Anticommutation bounds for the Γ model on a trivalent cage of 4 quadrilaterals and 4 pentagons

With Pauli matrices X, Y, Z on 12 sites, H is the sum of
YᵢZⱼ + ZᵢYⱼ on i–j = 1–7, 2–8, 3–4, 5–6, 9–10, 11–12
XᵢZⱼ + ZᵢXⱼ on i–j = 1–4, 2–3, 5–11, 6–10, 7–8, 9–12
XᵢYⱼ + YᵢXⱼ on i–j = 1–2, 3–12, 4–5, 6–7, 8–9, 10–11
Bound its lowest eigenvalue E₀.

Bounds, including those on the stars' eigenvalues, are rounded outwards (lower ones down, upper ones up). Percentages come from the printed bounds.

The 36 terms alone give E₀ ≥ −36×1 = −36. If strings P anticommute in pairs, (Σ cP)² = Σ c². Split H into such groups, and add up their minima:
  Y₁Z₇ + Z₁X₄ + X₁Y₂ ≥ −√3
  Z₁Y₇ + Z₇X₈ + Y₆X₇ ≥ −√3
  Y₂Z₈ + Z₂X₃ + Y₁X₂ ≥ −√3
  Z₂Y₈ + X₇Z₈ + X₈Y₉ ≥ −√3
  Y₃Z₄ + X₂Z₃ + X₃Y₁₂ ≥ −√3
  Z₃Y₄ + X₁Z₄ + X₄Y₅ ≥ −√3
  Y₅Z₆ + Z₅X₁₁ + Y₄X₅ ≥ −√3
  Z₅Y₆ + Z₆X₁₀ + X₆Y₇ ≥ −√3
  Y₉Z₁₀ + Z₉X₁₂ + Y₈X₉ ≥ −√3
  Z₉Y₁₀ + X₆Z₁₀ + X₁₀Y₁₁ ≥ −√3
  Y₁₁Z₁₂ + X₅Z₁₁ + Y₁₀X₁₁ ≥ −√3
  Z₁₁Y₁₂ + X₉Z₁₂ + Y₃X₁₂ ≥ −√3
So E₀ ≥ −12×√3 ≥ −20.785.

Or split H into stars, each with half of each of one site's bonds. Their lowest eigenvalues are at least −1.708 for {1…12}, so E₀ ≥ −20.496.

From above, take a stabilizer state with Y₃Z₄ = Z₃Y₄ = Y₅Z₆ = Z₅Y₆ = Y₉Z₁₀ = Z₉Y₁₀ = Y₁₁Z₁₂ = Z₁₁Y₁₂ = X₇Z₈ = Z₇X₈ = X₁Y₂ = Y₁X₂ = −1. The other 24 terms average 0, as each anticommutes with one of these (Y₁Z₇ with X₇Z₈, Z₁Y₇ with X₇Z₈, Y₂Z₈ with Z₇X₈, Z₂Y₈ with X₇Z₈, X₁Z₄ with Z₃Y₄, Z₁X₄ with Y₃Z₄, X₂Z₃ with Y₃Z₄, Z₂X₃ with Y₃Z₄, …). So E₀ ≤ −12×1 = −12.

A Lanczos vector on 4096 states certifies E₀ ≤ −16.88809. Relative to that upper bound, the groups are 23% off, the stars 21% and the stabilizer state 29%. A moment bound minimizes ⟨H⟩ requiring only ⟨O†O⟩ ≥ 0, for O in the span of 1 and:
  the 36 single Paulis (174 moments after symmetry): E₀ ≥ −35.106, 108% off
  the 36 terms, knowing only which anticommute (Lovász): E₀ ≥ −20.785, 23% off
  the terms, with their true products (288 moments): E₀ ≥ −20.785, 23% off
  + all strings on a site or bond (2531 moments, 6 s): E₀ ≥ −18.399, 8.9% off

Uncertified means of each type of term:
term | Lovász | last relaxation | a ground state
YZ | −0.577 | −0.478 | −0.407
ZY | −0.577 | −0.514 | −0.491
XZ | −0.577 | −0.496 | −0.449
ZX | −0.577 | −0.496 | −0.449
XY | −0.577 | −0.555 | −0.536
YX | −0.577 | −0.527 | −0.481